Which excitation classes a density-matrix bound needs: nitryl fluoride (NO₂F), (8e, 7o)

The model geometry is planar C2v, with these bond lengths in Å: N–F 1.43; each N–O 1.17. Angle: O1–N–O2 135°. H is the Coulomb Hamiltonian of 8 electrons in the 7 natural orbitals of a ¹A₁ CASSCF/cc-pVDZ solution, with 12 inner orbitals (7 a₁, 1 b₁, 4 b₂) kept full. This finite model is defined by its integrals in double precision, and its lower bounds say nothing about the continuum.

Orbitals (C2v labels; main atomic weights):
1 (a₁): σ(N–O); O 2p 56%, N 2s 32%
2 (b₁): π(N–O); N 2p 54%, O 2p 44%
3 (b₂): σ(N–O); O 2p 59%, N 2p 38%
4 (a₂): nonbonding π; O 2p 99%
5 (b₁): π*(N–O); O 2p 53%, N 2p 43%
6 (a₁): σ*(N–O); N 2s 42%, O 2p 39%
7 (b₂): σ*(N–O); N 2p 42%, O 2p 34%

The determinant Φ with occupations |2222000⟩ lies at −303.4298 hartree. E is H's lowest singlet eigenvalue, in millihartree (mEh) from there, and −E will be called the correlation energy. If operators are sorted by whether each index is filled or empty in Φ, which classes tighten the lower bound?

Energy bounds are rounded outwards (lower ones down, upper ones up). The gaps and percentages that follow come from the printed numbers.

⟨H⟩ is linear in the one- and two-electron density matrices (the moments), so its minimum under conditions that every state obeys is a lower bound, here certified in interval arithmetic. The minimizing moments are called the optimum. With annihilators a, occupations n = a†a and their total N, ⟨B†B⟩ ≥ 0 for any linear combination B of monomials aa (D), a†a† (Q) or a†a (G). For aaa (T1) or a†aa (T2), the three-electron terms cancel in ⟨B†B + BB†⟩ ≥ 0. The moments are spin-invariant, and obey the sum rules ⟨X(N − 8)⟩ = ⟨XS_z⟩ = 0 for X = 1 or a†a.

Full CI (136 ¹A₁ functions) gives a state Ψ with the leading weights |2222000⟩ 0.930, |2220200⟩ 0.028, |2211110⟩ 0.0089, |2112101⟩ 0.0060, |1122110⟩ 0.0057, |2022200⟩ 0.0053 and occupations 1.982, 1.975, 1.972, 1.929, 0.095, 0.029, 0.019. Ψ proves E ≤ −134.053 and is numerically exact, so a lower bound's gap to that is its own slack. DQG gives E ≥ −145.26 in 0.09 s, a gap of 11.207 mEh, or 8.4% of the correlation energy.

Write o for an annihilator on the filled orbitals 1, 2, 3 and 4, and v for one on the empty 5, 6 and 7. The column Φ has ⟨B†B⟩, or ⟨B†B + BB†⟩, in Φ for a monomial B on distinct spin orbitals. Moments are uncertified. Barring one class of monomials from the B of DQG gives:
class | monomials | Φ | E ≥ without it | factor on the gap
oo (D) | C(8,2) = 28 | 1 | −147.50 | ×1.20
ov (D) | 8×6 = 48 | 0 | −145.69 | ×1.04
vv (D) | C(6,2) = 15 | 0 | −147.50 | ×1.20
o†o† (Q) | C(8,2) = 28 | 0 | −155.4 | ×1.90
o†v† (Q) | 8×6 = 48 | 0 | −150.85 | ×1.50
v†v† (Q) | C(6,2) = 15 | 1 | −154.9 | ×1.86
o†o (G) | 8×8 = 64 | 0 | −217.2 | ×7.42
o†v (G) | 8×6 = 48 | 0 | −480 | ×30.9
v†o (G) | 6×8 = 48 | 1 | −464 | ×29.4
v†v (G) | 6×6 = 36 | 0 | −227.9 | ×8.37

Without oo, the optimum violates D, for example on orbitals 4 [nonbonding π], 5 [π*(N–O)] and 7 [σ*(N–O)]. Take B₁ = a₄↓a₄↑, B₂ = a₅↓a₅↑ and B₃ = a₇↓a₇↑.
rounded mean of | Ψ | optimum
B₁†B₁ = n₄↑n₄↓ | 0.9584 | 0.9560
B₂†B₂ = n₅↑n₅↓ | 0.0359 | 0.0434
B₃†B₃ = n₇↑n₇↓ | 0.0027 | 0.0029
B₁†B₂ = a†₄↑a†₄↓a₅↓a₅↑ | −0.1636 | −0.1757
B₁†B₃ = a†₄↑a†₄↓a₇↓a₇↑ | −0.0060 | −0.0248
B₂†B₃ = a†₅↑a†₅↓a₇↓a₇↑ | 0.0020 | −0.0058
For B = B₁ + 4B₂ + 6B₃, the last column gives ⟨B†B⟩ = 0.9560 + 16×0.0434 + 36×0.0029 − 8×0.1757 − 12×0.0248 − 48×0.0058 = −0.2268, against 0.3452 in Ψ.

Without o†o†, the optimum violates Q, for example on orbitals 2 [π(N–O)], 4 [nonbonding π] and 5 [π*(N–O)]. Take B₁ = a†₅↑a†₅↓, B₂ = a†₄↑a†₄↓ and B₃ = a†₂↑a†₂↓.
rounded mean of | Ψ | optimum
B₁†B₁ = (1−n₅↑)(1−n₅↓) = 1 − n₅↑ − n₅↓ + n₅↑n₅↓ | 0.941 | 0.918
B₂†B₂ = (1−n₄↑)(1−n₄↓) = 1 − n₄↑ − n₄↓ + n₄↑n₄↓ | 0.029 | 0.033
B₃†B₃ = (1−n₂↑)(1−n₂↓) = 1 − n₂↑ − n₂↓ + n₂↑n₂↓ | 0.006 | 0.008
B₁†B₂ = a₅↓a₅↑a†₄↑a†₄↓ = a†₄↑a†₄↓a₅↓a₅↑ | −0.164 | −0.195
B₁†B₃ = a₅↓a₅↑a†₂↑a†₂↓ = a†₂↑a†₂↓a₅↓a₅↑ | −0.072 | −0.111
B₂†B₃ = a₄↓a₄↑a†₂↑a†₂↓ = a†₂↑a†₂↓a₄↓a₄↑ | 0.013 | −0.023
For B = B₁ + 2B₂ + 2B₃, the last column gives ⟨B†B⟩ = 0.918 + 4×0.033 + 4×0.008 − 4×0.195 − 4×0.111 − 8×0.023 = −0.326, against 0.241 in Ψ.

Without o†v, the optimum violates G, for example on orbitals 2 [π(N–O)], 3 [σ(N–O)], 5 [π*(N–O)] and 7 [σ*(N–O)]. Take B₁ = a†₇↓a₃↓, B₂ = a†₅↑a₂↑ and B₃ = a†₃↑a₇↑.
rounded mean of | Ψ | optimum
B₁†B₁ = n₃↓(1−n₇↓) = n₃↓ − n₃↓n₇↓ | 0.983 | 0.924
B₂†B₂ = n₂↑(1−n₅↑) = n₂↑ − n₂↑n₅↑ | 0.951 | 0.886
B₃†B₃ = (1−n₃↑)n₇↑ = n₇↑ − n₃↑n₇↑ | 0.007 | 0.051
B₁†B₂ = a†₃↓a₇↓a†₅↑a₂↑ = −a†₃↓a†₅↑a₇↓a₂↑ | −0.005 | 0.000
B₁†B₃ = a†₃↓a₇↓a†₃↑a₇↑ = a†₃↑a†₃↓a₇↓a₇↑ | −0.046 | −0.207
B₂†B₃ = a†₂↑a₅↑a†₃↑a₇↑ = a†₂↑a†₃↑a₇↑a₅↑ | 0.032 | 0.199
For B = B₁ − B₂ + 4B₃, the last column gives ⟨B†B⟩ = 0.924 + 0.886 + 16×0.051 − 2×0.000 − 8×0.207 − 8×0.199 = −0.622, against 1.432 in Ψ.

Now add one three-index class to DQG. An eigenvalue is the least value of a condition's mean square over B with coefficients of norm 1, here at the DQG optimum (– if above −10⁻⁵).
class | monomials | Φ | eigenvalue | E ≥ | gap closed
ooo (T1) | C(8,3) = 56 | 1 | – | −145.26 | 0%
oov (T1) | C(8,2)×6 = 168 | 0 | −0.0048 | −141.77 | 31%
ovv (T1) | 8×C(6,2) = 120 | 0 | −0.0040 | −143.50 | 16%
vvv (T1) | C(6,3) = 20 | 1 | – | −145.26 | 0%
o†oo (T2) | 8×C(8,2) = 224 | 0 | – | −145.26 | 0%
o†ov (T2) | 8×8×6 = 384 | 0 | −0.0045 | −141.84 | 31%
o†vv (T2) | 8×C(6,2) = 120 | 1 | – | −145.26 | 0%
v†oo (T2) | 6×C(8,2) = 168 | 1 | – | −145.26 | 0%
v†ov (T2) | 6×8×6 = 288 | 0 | −0.0029 | −143.64 | 14%
v†vv (T2) | 6×C(6,2) = 90 | 0 | – | −145.26 | 0%

Within oov, the DQG optimum violates T1, for example on orbitals 1, 3 [σ(N–O)] and 7 [σ*(N–O)]. For B = a₇↑a₃↑a₁↑ (braces are anticommutators), {B†, B} = n₁↑n₃↑n₇↑ + (1−n₁↑)(1−n₃↑)(1−n₇↑) = 1 − n₁↑ − n₃↑ − n₇↑ + n₁↑n₃↑ + n₁↑n₇↑ + n₃↑n₇↑ has the mean 0.0003 in Ψ, but −0.0011 in that optimum. Alone, this inequality gives E ≥ −145.15, closing 1.0% of the gap.

Two classes in the same B also bring their cross terms. The best six of the 21 pairs within T1 or T2:
pair | their separate shares | E ≥ | gap closed
o†oo with v†ov | 0% and 14% | −139.94 | 47%
o†ov with v†ov | 31% and 14% | −140.06 | 46%
oov with ovv | 31% and 16% | −140.12 | 46%
o†ov with v†vv | 31% and 0% | −140.13 | 46%
o†ov with v†oo | 31% and 0% | −140.47 | 43%
o†oo with o†ov | 0% and 31% | −141.16 | 37%

Across o†oo and v†ov, the DQG optimum violates T2, for example on orbitals 2 [π(N–O)], 3 [σ(N–O)], 4 [nonbonding π], 5 [π*(N–O)] and 6, 7 [σ*(N–O)]. Take B₁ = a†₆↑a₅↑a₂↑, B₂ = a†₇↑a₅↑a₄↑ and B₃ = a†₃↑a₄↑a₂↑.
rounded mean of | Ψ | DQG
{B₁†, B₁} = n₂↑n₅↑(1−n₆↑) + (1−n₂↑)(1−n₅↑)n₆↑ = n₆↑ + n₂↑n₅↑ − n₂↑n₆↑ − n₅↑n₆↑ | 0.0345 | 0.0380
{B₂†, B₂} = n₄↑n₅↑(1−n₇↑) + (1−n₄↑)(1−n₅↑)n₇↑ | 0.0113 | 0.0130
{B₃†, B₃} = n₂↑(1−n₃↑)n₄↑ + (1−n₂↑)n₃↑(1−n₄↑) | 0.0103 | 0.0081
{B₁†, B₂} = −[n₅↑ + (1−n₅↑)]a†₂↑a†₇↑a₆↑a₄↑ = −a†₂↑a†₇↑a₆↑a₄↑ | −0.0010 | −0.0013
{B₁†, B₃} = [n₂↑ + (1−n₂↑)]a†₃↑a†₅↑a₆↑a₄↑ = a†₃↑a†₅↑a₆↑a₄↑ | −0.0109 | −0.0131
{B₂†, B₃} = −[n₄↑ + (1−n₄↑)]a†₃↑a†₅↑a₇↑a₂↑ = −a†₃↑a†₅↑a₇↑a₂↑ | −0.0070 | −0.0086
For B = B₁ + 2B₂ + 3B₃, the last column gives ⟨B†B + BB†⟩ = 0.0380 + 4×0.0130 + 9×0.0081 − 4×0.0013 − 6×0.0131 − 12×0.0086 = −0.0241, against 0.0190 in Ψ. Alone, this 3×3 block gives E ≥ −144.71, closing 4.9% of the gap.

Across o†ov and v†ov, the DQG optimum violates T2, for example on orbitals 2 [π(N–O)], 4 [nonbonding π] and 5 [π*(N–O)]. Take B₁ = a†₅↓a₅↑a₂↑ and B₂ = a†₄↓a₅↑a₄↑.
rounded mean of | Ψ | DQG
{B₁†, B₁} = n₂↑n₅↑(1−n₅↓) + (1−n₂↑)(1−n₅↑)n₅↓ = n₅↓ + n₂↑n₅↑ − n₂↑n₅↓ − n₅↑n₅↓ | 0.00673 | 0.00716
{B₂†, B₂} = n₄↑(1−n₄↓)n₅↑ + (1−n₄↑)n₄↓(1−n₅↑) | 0.00076 | 0.00075
{B₁†, B₂} = −[n₅↑ + (1−n₅↑)]a†₂↑a†₄↓a₅↓a₄↑ = −a†₂↑a†₄↓a₅↓a₄↑ | −0.00148 | −0.00270
In the last column the cross term's size exceeds the Cauchy–Schwarz limit √(0.00716×0.00075) = 0.00232. For B = B₁ + 3B₂, ⟨B†B + BB†⟩ = 0.00716 + 9×0.00075 − 6×0.00270 = −0.00229, against 0.00469 in Ψ. Alone, this 2×2 block gains next to nothing.

From the best pair, classes are added according to the eigenvalue that they expose at the last optimum.
added | eigenvalue | spin-adapted operators | E ≥ | gap over −E | DQG gap closed | seconds
o†oo, v†ov | −0.0045 | 196 | −139.94 | 4.4% | 47% | 0.2
o†ov | −0.0020 | 340 | −138.45 | 3.3% | 61% | 0.4
v†oo | −0.0013 | 406 | −137.21 | 2.4% | 72% | 0.5
o†vv | −0.00065 | 454 | −135.709 | 1.2% | 85% | 0.7
v†vv | −0.00029 | 490 | −134.650 | 0.45% | 95% | 0.7
ooo, oov, ovv, vvv | not calculated | 637 | −134.650 | 0.45% | 95% | 0.9

With 31% of the operators, o†oo and v†ov bring 50% of what all of T1 and T2 bring.